Ground-state bootstrap of two coupled Kerr oscillators with one-photon driving

Bosonic modes a and b have, with no cut-off on the number of quanta,
  H = a†²a² − 2a†a − 0.25(a† + a) + b†²b² − 2b†b − 0.25(b† + b) − 0.25(a†b + b†a).
Bound its lowest eigenvalue E₀ on both sides.

Bounds, including derived ones, are rounded outwards (lower ones down, upper ones up). Widths and growth factors come from the printed numbers.

Means are taken in a ground state, averaged over (a, b) → (b, a) and complex conjugation, so they are real. The equations of motion are
  [a, H] = 2a†a² − 2a − 0.25b − 0.25
  [b, H] = 2b†b² − 0.25a − 2b − 0.25
Stationarity, ⟨[O, H]⟩ = 0, gives
  O = a: 2⟨a†a²⟩ − 2⟨a⟩ − 0.25⟨b⟩ − 0.25 = 0
  O = a²: 4⟨a†a³⟩ − 2⟨a²⟩ − 0.5⟨ab⟩ − 0.5⟨a⟩ = 0
  O = ab: 2⟨a†a²b⟩ + 2⟨b†ab²⟩ − 0.25⟨a²⟩ − 4⟨ab⟩ − 0.25⟨b²⟩ − 0.25⟨a⟩ − 0.25⟨b⟩ = 0
  O = b: 2⟨b†b²⟩ − 0.25⟨a⟩ − 2⟨b⟩ − 0.25 = 0
No operator lowers the ground energy, so ⟨O†[H, O]⟩ ≥ 0:
  O = a: −2⟨a†²a²⟩ + 2⟨a†a⟩ + 0.25⟨b†a⟩ + 0.25⟨a⟩ ≥ 0
  O = a†: 2⟨a†²a²⟩ + 2⟨a†a⟩ − 0.25⟨b†a⟩ − 0.25⟨a⟩ − 2 ≥ 0
  O = a†a: 0.25⟨b†a⟩ + 0.25⟨a⟩ ≥ 0
  O = a†b: 2⟨a†²b†a²b⟩ − 2⟨a†b†²ab²⟩ + 0.25⟨a†b†a²⟩ + 4⟨a†b†ab⟩ − 0.25⟨b†²ab⟩ − 2⟨b†²b²⟩ + 0.25⟨a†ab⟩ − 0.25⟨b†ab⟩ + 0.25⟨b†a⟩ + 0.25⟨b⟩ ≥ 0

For a short certificate, H equals −5.7 + v†Gv, where the positive pivots of G's Gaussian elimination show that it is a sum of squares:
  v = (b†b, a†a, b, a, b†, a†, 1), G = [1, 0, 0.215, −0.117, −0.215, 0.117, −1.65; 0, 1, −0.117, 0.215, 0.117, −0.215, −1.65; 0.215, −0.117, 0.2101, −0.179, 0, 0, −0.182; −0.117, 0.215, −0.179, 0.2101, 0, 0, −0.182; −0.215, 0.117, 0, 0, 0.0899, −0.071, 0.147; 0.117, −0.215, 0, 0, −0.071, 0.0899, 0.147; −1.65, −1.65, −0.182, −0.182, 0.147, 0.147, 5.5202], pivots ≈ 1.0, 1.0, 0.15, 0.040, 0.0061, 0.0059, 0.024
So E₀ ≥ −5.7.

By themselves, squares O†O with O above degree 2 add nothing, since their leading terms can't cancel. They count in the rows that impose both ⟨O†O⟩ ≥ 0 and ⟨O†[H, O]⟩ ≥ 0. The table has the least and greatest ⟨H⟩ that the constraints allow, for all O up to a degree, from exactly checked semidefinite duals. The width between them is relative to 1.72, the best upper bound's gain over the best coherent state, whose energy is about −3.618.

constraints | free moments | lower | upper | width | seconds
squares only | 21 | −5.409 | none | — | 0.04
both, degree 2 | 29 | −5.403 | −2.33 | 1.8 | 0.1
both, degree 3 | 66 | −5.349 | −5.18 | 0.098 | 0.7
both, degree 4 | 123 | −5.33739605 | −5.33739601 | 2.3×10⁻⁸ | 5

A trial state with 30 oscillator states a mode gives E₀ ≤ −5.33739604. With constraints left out at degree 3, each bound's distance from the opposite end of the best interval, [−5.33739605, −5.33739604], grows by the factor in brackets:

restriction | lower | upper
O above degree 2 only annihilates | −5.398 (×5.2) | −2.49 (×18)
O above degree 2 has at most one creation operator | −5.379 (×3.6) | −2.84 (×16)
no O above degree 2 mixes modes | −5.372 (×3.0) | −4.61 (×4.6)
⟨O†[H, O]⟩ ≥ 0 only to degree 2, stationarity kept | −5.374 (×3.2) | −2.94 (×15)
⟨O†O⟩ only to degree 2 | −5.390 (×4.5) | −4.90 (×2.8)

With ⟨H⟩ at most the trial state's energy, the constraints bound other means, beside uncertified values.

mean of | certified at degree 3 | an optimum with squares only
a†a | [1.616, 1.648] | 1.64
a†²a² | [1.322, 1.421] | 1.32
a† + a | [1.84, 2.00] | 1.85
a†² + a² | [0.936, 0.984] | 0.79
a†b + b†a | [2.28, 2.46] | 2.33
a†b† + ab | [1.49, 1.64] | 1.34
a†b†ab | [2.520, 2.618] | 2.59

The best coherent state, rounded to a = 1.1 and b = 1.1, gives E₀ ≤ −3.616. On the Fock states |1, 1⟩, |1, 2⟩, |2, 1⟩, |2, 2⟩, |3, 1⟩,
  H = [−4, −0.25√2, −0.25√2, 0, 0; −0.25√2, −4, −0.5, −0.25√2, 0; −0.25√2, −0.5, −4, −0.25√2, −0.25√3; 0, −0.25√2, −0.25√2, −4, −0.25√6; 0, 0, −0.25√3, −0.25√6, −2],
and the vector (0.62, 0.92, 1, 0.79, 0.3) gives E₀ ≤ −5.08. The ratio ⟨a†²a²⟩/⟨a†a⟩² is in [0.486, 0.545], so the number distribution is narrower than Poisson's.